Stretching zero-point energy of propynal

Consider the 5 bonds of propynal (SMILES C#CC=O), leaving out all other motion: 1 is C–C (1.454 Å, a = 1.93 Å⁻¹); 2 is C–C (1.214 Å, a = 1.89 Å⁻¹); 3 is C–O (1.208 Å, a = 2.23 Å⁻¹); 4 is C–H (1.118 Å, a = 1.99 Å⁻¹); 5 is C–H (1.075 Å, a = 1.87 Å⁻¹). With Δrᵢ a bond's extension and aᵢ its Morse parameter, let xᵢ = aᵢΔrᵢ ∈ ℝ, pᵢ = −i∂/∂xᵢ and yᵢ = 1 − exp(−xᵢ). Wilson's kinetic matrix and B3LYP/def2-SVP force constants, rounded and without couplings under 0.4%, give symmetric matrices g and f. In cm⁻¹, H = p·gp + y·fy, with

p·gp = 10.47p₁² + 10.04p₂² + 12.23p₃² + 71.8p₄² + 63.4p₅² − 10.24p₁p₂ − 6.801p₁p₃ − 4.398p₁p₄ − 9.929p₂p₅ − 6.556p₃p₄,
y·fy = 34840y₁² + 119200y₂² + 69260y₃² + 30230y₄² + 46010y₅² + 1942y₁y₂ + 14690y₁y₃ + 2894y₁y₄ − 1019y₂y₃ − 1557y₂y₅ + 6207y₃y₄.

Bound its lowest eigenvalue E. All claims are about this model, not about experiment.

Bounds, including any figure marked "at least", are rounded outwards (lower ones down, upper ones up); within lower bounds, ε and d·η/2 are rounded up, and the bonds' energies down. The percentages below come from the printed numbers.

Uncoupled, each bond would be a Morse oscillator with energy √(gᵢᵢfᵢᵢ) − gᵢᵢ/4, in all 601.348 + 1091.459 + 917.296 + 1455.316 + 1692.083 = 5757.502. Since |2gᵢⱼpᵢpⱼ| ≤ ε(gᵢᵢpᵢ² + gⱼⱼpⱼ²) for ε = |gᵢⱼ|/√(gᵢᵢgⱼⱼ), and likewise for f, paying for the cross terms leaves the shares (0.118, 0.303, 0.588, 0.808, 0.803) of the gᵢᵢ and (0.789, 0.967, 0.776, 0.887, 0.989) of the fᵢᵢ. So E ≥ 183.97 + 591.4 + 619.89 + 1232.73 + 1509.31 = 4137.3, and with one quantum in bond 1 the next level is at least 4503.4.

Completing a square with any vector field F(x) gives p·gp ≥ div F − F·g⁻¹F. Take F = N(y − η) for a matrix N with diagonal d, so that div F = Σdᵢ(1 − yᵢ), and put η = f⁻¹d/2. What remains is a quadratic form, and

E ≥ tr N − d·η/2 whenever f − Nᵀg⁻¹N ⪰ 0.

For N = diag(278.8, 612, 726.8, 1373.3, 1524.2) that matrix has the pivots 23200, 57800, 16500, 2150, 6.14, and E ≥ 4515.1 − 30.49. The choice N = √(gf) makes the matrix vanish. Its trace is half the sum of the harmonic frequencies 920.3, 1812.4, 2209.1, 2938.1, 3467.7, which before their rounding is at least 5673.78. It has d = (537.27, 1065.55, 899.16, 1468.66, 1703.15) and η = (0.00558, 0.00457, 0.00488, 0.0235, 0.0186), whose unrounded values give d·η/2 ≤ 39.23.

From above, take the product of exp(−bᵢ(1 − mᵢ)xᵢ + bᵢyᵢ), with b = (57.69, 109, 75.25, 20.52, 26.94) and means ⟨y⟩ = m = (0.00652, 0.00468, 0.00493, 0.0235, 0.0186). Its energy is 2860.01 (kinetic) + 2859.49 (variances) + 39.92 (m·fm). Ritz's method multiplies it by polynomials in y. Each distance below is to the best opposite bound, 5634.55 or 5634.95, relative to the anharmonic correction 39.23.

method | bound | distance | time
N diagonal | ≥ 4484.61 | 2930% | 30 ms
N on bonds that meet (15 entries) | ≥ 5598.9 | 92% | 30 ms
N full (25 entries) | ≥ 5634.55 | 1.0% | 10 ms
degree 0 (1 function) | ≤ 5759.5 | 319% | 40 ms
degree 2 (21 functions) | ≤ 5645.3 | 27% | 40 ms
degree 4 (126 functions) | ≤ 5635.9 | 3.4% | 50 ms
degree 6 (462 functions) | ≤ 5635.04 | 1.2% | 50 ms
degree 8 (1287 functions) | ≤ 5634.95 | 1.0% | 100 ms

Temple's inequality cannot start, since 4503.4 is 1130 below the trial energy. So 5634.55 ≤ E ≤ 5634.95 for propynal, and the uncoupled value is too high by at least 120.

Forcing some entries of N to zero, and maximizing its trace again, shows what the 5 kinds of pair with the largest |NᵢⱼNⱼᵢ| are worth; the loss is the fall in the lower bound. Couplings are relative to the geometric mean of the diagonal, and the correlation of the y's is the Ritz state's.

pairs | bonds | in g | in f | correlation | loss
(1,2) | C–C, C–C | −0.499 | 0.015 | −0.272 | 410
(2,5) | C–C, C–H | −0.197 | −0.011 | −0.094 | 260
(1,3) | C–C, C–O | −0.301 | 0.150 | −0.231 | 110
(2,3) | C–C, C–O | 0 | −0.006 | 0.001 | 22
(3,4) | C–O, C–H | −0.111 | 0.068 | −0.084 | 43

For other masses, recalculate the full N, and the Ritz value at degree 8 with b and m adapted to the new g. A deuteron on bond 4 makes g₄₄ = 38.71 and 5245.12 ≤ E ≤ 5245.53. A deuteron on bond 5 makes g₅₅ = 34.18 and 5178.20 ≤ E ≤ 5178.62. In this model deuterium therefore prefers bond 5 (C–H), by at least 66 cm⁻¹.

Gaps and ratios use the printed bounds unless stated. Intermediate decimals and uncertified values are each rounded from full precision. The final lower bound is that of the full N, kept to eight decimals.